Bounds from concavity in the two-orbital Kanamori model on the honeycomb lattice at n = 2

Spin-½ electrons move on an infinite two-dimensional lattice with sites A and B in each cell. Each site i also has a second orbital, labelled i′. Each cell's bonds, with the far end's cell offset in brackets, are A–B, B–A(1,0), B–A(0,1). Each site has three bonds.

  H = Σ_bonds [−t T_ij − t′ T_i′j′] + Σ_sites [(U/2) q_i² + (U₂/2) q_i′² + U′ q_i q_i′ − J_H(2 S_i·S_i′ + (1/2) q_i q_i′ − P_ii′)],

with T_ij = Σ_σ (c†_iσ c_jσ + h.c.), q_i = n_i − 1, S_i the spin at i and P_ij = c†_i↑ c†_i↓ c_j↓ c_j↑ + h.c. Here t = 1, t′ = 0.2, U = 4, U₂ = 4, U′ = 2 and J_H = 1. There are n = 2 electrons per site, or 4 per cell, and e is the ground-state energy per site. What do energy bounds at other values of t′ prove about w = ⟨∂H/∂t′⟩ per site, in any ground state at t′ = 0.2?

Bounds on e and w are rounded outwards (lower ones down, upper ones up). Gaps come from the printed numbers.

Here w = −1.5⟨T_i′j′⟩, averaged over equivalent terms. The ground state at t′ = 0.2 is a trial state at any other t′, so e(t′) ≤ e(0.2) + (t′ − 0.2)w. A lower bound at a larger t′ therefore limits w from below, and one at a smaller t′ from above.

Lower bounds come from Anderson's argument. In a symmetry-averaged state equivalent terms have equal means, so one cell of H has the same mean as any cluster operator h with the same total coefficient for each type of term. That mean is at least the lowest level of h over all particle numbers. All sites are equivalent. The coefficients are optimized on the sites A00 B00, and then on A00 B00 A01 A10, there with T_ij and S_i·S_j allowed on further pairs, in 11 s a point. Sites are named by position, so B10 is site B of cell (1,0). Upper bounds are from mean-field states or strips in matrix-product states of bond dimension up to 64. The gap between the two is given relative to the energy that the upper bound gains over uncorrelated sites, filled at random so as to minimize just the on-site terms.

At t′ = 0.2, with sites numbered from 1 as listed, the coefficients on two sites round to
  h = −3 T_12 − 0.6 T_1′2′ + 2(P_11′ + P_22′)/2 − 4(S_1·S_1′ + S_2·S_2′)/2 + 4(q_1² + q_2²)/2 + 4(q_1′² + q_2′²)/2 + 3(q_1 q_1′ + q_2 q_2′)/2.
With 0, 1, 2, … electrons the lowest levels are about 11.00, 4.50, −0.37, −3.11, −4.949, −3.11, −0.37, 4.50, 11.00. The proved minimum gives e ≥ −4.9491/2 ≥ −2.475.

At t′ = 0.4, the coefficients on two sites round to
  h = −3 T_12 − 1.2 T_1′2′ + 2(P_11′ + P_22′)/2 − 4(S_1·S_1′ + S_2·S_2′)/2 + 4(q_1² + q_2²)/2 + 4(q_1′² + q_2′²)/2 + 3(q_1 q_1′ + q_2 q_2′)/2.
The levels are about 11.00, 4.50, −0.37, −3.68, −5.720, −3.68, −0.37, 4.50, 11.00. The proved minimum gives e ≥ −5.7197/2 ≥ −2.860.

The table's other lower bounds, including all those on 4 sites, come from separate certificates that are not shown. Unless stated otherwise, what follows uses the better lower bound in each row.
t′ | lower bound, 2 sites | lower bound, 4 sites | upper bound | uncorrelated sites | gap
0 | −2.314 | −1.253 | – | – | –
0.05 | −2.324 | −1.256 | – | – | –
0.1 | −2.356 | −1.263 | −1.053 | −0.500 | 38%
0.15 | −2.407 | −1.275 | – | – | –
0.2 | −2.475 | −1.294 | −1.072 | −0.500 | 39%
0.3 | −2.649 | −1.348 | – | – | –
0.4 | −2.860 | −1.424 | −1.145 | −0.500 | 43%
0.6 | −3.346 | −1.632 | – | – | –
0.8 | −3.876 | −1.885 | – | – | –

The chords from t′ = 0.2 are:
  to 0: w ≤ (−1.072 + 1.253)/0.2 ≤ 0.905
  to 0.05: w ≤ (−1.072 + 1.256)/0.15 ≤ 1.227
  to 0.1: w ≤ (−1.072 + 1.263)/0.1 ≤ 1.910
  to 0.15: w ≤ (−1.072 + 1.275)/0.05 ≤ 4.060
  to 0.3: w ≥ (−1.348 + 1.072)/0.1 ≥ −2.760
  to 0.4: w ≥ (−1.424 + 1.072)/0.2 ≥ −1.760
  to 0.6: w ≥ (−1.632 + 1.072)/0.4 ≥ −1.400
  to 0.8: w ≥ (−1.885 + 1.072)/0.6 ≥ −1.355
So −1.355 ≤ w ≤ 0.905, from t′ = 0.8 and 0. The trial state has −0.248 (uncertified). With two sites the range is −4.674 to 6.210. The short chord to 0.3 is not the best, and over so small a step the gap 0.222 amounts to 2.2 in w.

At t′ = 0.1 the best chords go to 0.6 and 0: w ≥ (−1.632 + 1.053)/0.5 ≥ −1.158 and w ≤ (−1.053 + 1.253)/0.1 ≤ 2.000, against −0.125 in the trial state.
At t′ = 0.4 the best chords go to 0.8 and 0: w ≥ (−1.885 + 1.145)/0.4 ≥ −1.850 and w ≤ (−1.145 + 1.253)/0.4 ≤ 0.270, against −0.484 in the trial state.
These two ranges overlap, so they do not prove that w changes at all. Concavity also fills in the table: e(0.25) is at least the average of −1.294 and −1.348, so at least −1.321, and at most −1.072 + 0.05 × (0.905) ≤ −1.026.